Casimir bounds for a Heisenberg magnet on a graph of eight sites and eight bonds

Site i has spin sᵢ and spin vector Sᵢ (ħ = 1). Enclose the lowest eigenvalue E₀ of
  (a) H = 2S₁·S₂ + 2S₁·S₃ + 2S₂·S₄ + 2S₃·S₅ + S₄·S₆ + S₅·S₆ + 2S₆·S₇ + 2S₇·S₈, with spin 1/2 on sites 1, 4, 5, 6 and 8; 1 on sites 2, 3 and 7
  (b) H = 2S₁·S₂ + 2S₁·S₃ + 2S₂·S₄ + 2S₃·S₅ + 2S₄·S₆ + 2S₅·S₆ + S₆·S₇ + S₇·S₈, with all spins 3/2
  (c) H = 3S₁·S₂ + 3S₁·S₃ + 2S₂·S₄ + 2S₃·S₅ + 3S₄·S₆ + 3S₅·S₆ + 2S₆·S₇ + 2S₇·S₈, with spin 3/2 on sites 1 and 8; 1 on sites 2, 3, 4 and 5; 2 on sites 6 and 7
  (d) H = 2S₁·S₂ + 2S₁·S₃ + S₂·S₄ + S₃·S₅ + 3S₄·S₆ + 3S₅·S₆ + S₆·S₇ + 3S₇·S₈, with all spins 1

Bounds are rounded outwards (lower ones down, upper ones up). Percentages come from the rounded numbers as printed.

(a) Giving each term its own lowest eigenvalue, E₀ ≥ −27/2. Larger blocks can do better, and the addition of angular momenta solves some of them.

If the spins of two groups of sites add up to p ≥ q, the scalar product of their spin vectors is at least −q(p + 1). Allowing stars (a site with some of its neighbours), write H as the sum of the left sides in
  S₂·S₄ ≥ −(1/2)·2 = −1
  S₃·S₅ ≥ −1
  2S₁·(S₂ + S₃) ≥ −2·(1/2)·3 = −3
  S₄·(S₂ + S₆) ≥ −(1/2)·(5/2) = −5/4
  S₅·(S₃ + S₆) ≥ −5/4
  2S₇·(S₆ + S₈) ≥ −2·1·2 = −4
The shared terms add up: 1 + 1 = 2 for S₂·S₄, S₃·S₅. So E₀ ≥ −23/2 = −11.5.

For an upper bound, take the state with
  S₁ + S₄ (spin 1) and S₂ coupled to spin 0, with scalar product −2
  S₃ and S₅ coupled to spin 1/2 up, with scalar product −1 and ⟨S₃ᶻ⟩ = 2/3, ⟨S₅ᶻ⟩ = −1/6
  S₆ + S₈ (spin 1) and S₇ coupled to spin 0, with scalar product −2
In a group of sites at its largest spin p, Sᵢ acts as sᵢ/p times the group's spin, and an inner bond gives sᵢsⱼ. The moments follow from a rule: if spins p and q are coupled to total spin S with Sᶻ = S, the first has the mean z component [S(S+1) + p(p+1) − q(q+1)]/(2S + 2). A bond between separate factors of the state gives ⟨Sᵢᶻ⟩⟨Sⱼᶻ⟩. This gives ⟨H⟩ = 2·(−1) + 2·(−1) + 2·(−1) + 2·(−1) + 2·(−1) = −10.

Hence −11.5 ≤ E₀ ≤ −10, a gap of 15% of the trial energy's depth below the spectrum's mean (at 0). Numerically (uncertified) E₀ ≈ −10.8683, so the upper bound has 58% of the slack.

(b) Term by term, E₀ ≥ −105/2.

Allowing stars, write H as the sum of the left sides in
  S₇·S₈ ≥ −(3/2)·(5/2) = −15/4
  2S₂·(S₁ + S₄) ≥ −2·(3/2)·4 = −12
  2S₃·(S₁ + S₅) ≥ −12
  S₆·(S₄ + S₅) ≥ −(3/2)·4 = −6
  S₆·(S₄ + S₅ + S₇) ≥ −(3/2)·(11/2) = −33/4
Here 1 + 1 = 2 for S₄·S₆, S₅·S₆. So E₀ ≥ −42.

For an upper bound, take the state with
  S₁ + S₄ + S₅ (spin 9/2) and S₂ + S₃ + S₆ (spin 9/2) coupled to spin 0, with scalar product −99/4
  the singlet S₇·S₈ = −15/4
This gives ⟨H⟩ = 2·(−11/4) + 2·(−11/4) + 2·(−11/4) + 2·(−11/4) + 2·(−11/4) + 2·(−11/4) − 15/4 = −147/4 = −36.75.

Hence −42 ≤ E₀ ≤ −36.75, a gap of 14% of the trial energy's depth below the spectrum's mean (at 0).

(c) Term by term, E₀ ≥ −62.

Allowing stars, write H as the sum of the left sides in
  2S₇·S₈ ≥ −2·(3/2)·3 = −9
  2S₁·(S₂ + S₃) ≥ −9
  S₂·(S₁ + S₄) ≥ −1·(7/2) = −7/2
  S₃·(S₁ + S₅) ≥ −7/2
  S₄·(S₂ + S₆) ≥ −1·4 = −4
  S₅·(S₃ + S₆) ≥ −4
  2S₆·(S₄ + S₅ + S₇) ≥ −2·2·5 = −20
Here 2 + 1 = 3 for S₁·S₂, S₁·S₃; 1 + 1 = 2 for S₂·S₄, S₃·S₅; 1 + 2 = 3 for S₄·S₆, S₅·S₆. So E₀ ≥ −53.

For an upper bound, take the state with
  S₁ and S₂ + S₃ (spin 2) coupled to spin 1/2 up, with scalar product −9/2 and ⟨S₁ᶻ⟩ = −1/2, ⟨S₂ᶻ⟩ = ⟨S₃ᶻ⟩ = 1/2
  S₄ + S₅ + S₇ (spin 4) and S₆ + S₈ (spin 7/2) coupled to spin 1/2 down, with scalar product −35/2 and ⟨S₄ᶻ⟩ = ⟨S₅ᶻ⟩ = −5/12, ⟨S₆ᶻ⟩ = 2/3, ⟨S₇ᶻ⟩ = −5/6, ⟨S₈ᶻ⟩ = 1/2
This gives ⟨H⟩ = 3·(−9/4) + 3·(−9/4) + 2·(1/2)·(−5/12) + 2·(1/2)·(−5/12) + 3·(−5/2) + 3·(−5/2) + 2·(−5) + 2·(−15/4) = −281/6 ≤ −46.8333.

Hence −53 ≤ E₀ ≤ −46.8333, a gap of 13% of the trial energy's depth below the spectrum's mean (at 0). Numerically E₀ ≈ −50.3727, so the upper bound has 57% of the slack.

(d) Term by term, E₀ ≥ −32.

Allowing stars, write H as the sum of the left sides in
  3S₇·S₈ ≥ −3·1·2 = −6
  S₁·(S₂ + S₃) ≥ −1·3 = −3
  S₂·(S₁ + S₄) ≥ −3
  S₃·(S₁ + S₅) ≥ −3
  2S₆·(S₄ + S₅) ≥ −2·1·3 = −6
  S₆·(S₄ + S₅ + S₇) ≥ −4
Here 1 + 1 = 2 for S₁·S₂, S₁·S₃; 2 + 1 = 3 for S₄·S₆, S₅·S₆. So E₀ ≥ −25.

For an upper bound, take the state with
  S₂ + S₃ (spin 2) and S₁ coupled to spin 1 down, with scalar product −3 and ⟨S₁ᶻ⟩ = 1/2, ⟨S₂ᶻ⟩ = ⟨S₃ᶻ⟩ = −3/4
  S₄ + S₅ (spin 2) and S₆ coupled to spin 1 up, with scalar product −3 and ⟨S₄ᶻ⟩ = ⟨S₅ᶻ⟩ = 3/4, ⟨S₆ᶻ⟩ = −1/2
  the singlet S₇·S₈ = −2
This gives ⟨H⟩ = 2·(−3/2) + 2·(−3/2) + (−3/4)·(3/4) + (−3/4)·(3/4) + 3·(−3/2) + 3·(−3/2) + 3·(−2) = −177/8 = −22.125.

Hence −25 ≤ E₀ ≤ −22.125, a gap of 13% of the trial energy's depth below the spectrum's mean (at 0). Numerically E₀ ≈ −23.6528, so the upper bound has 53% of the slack.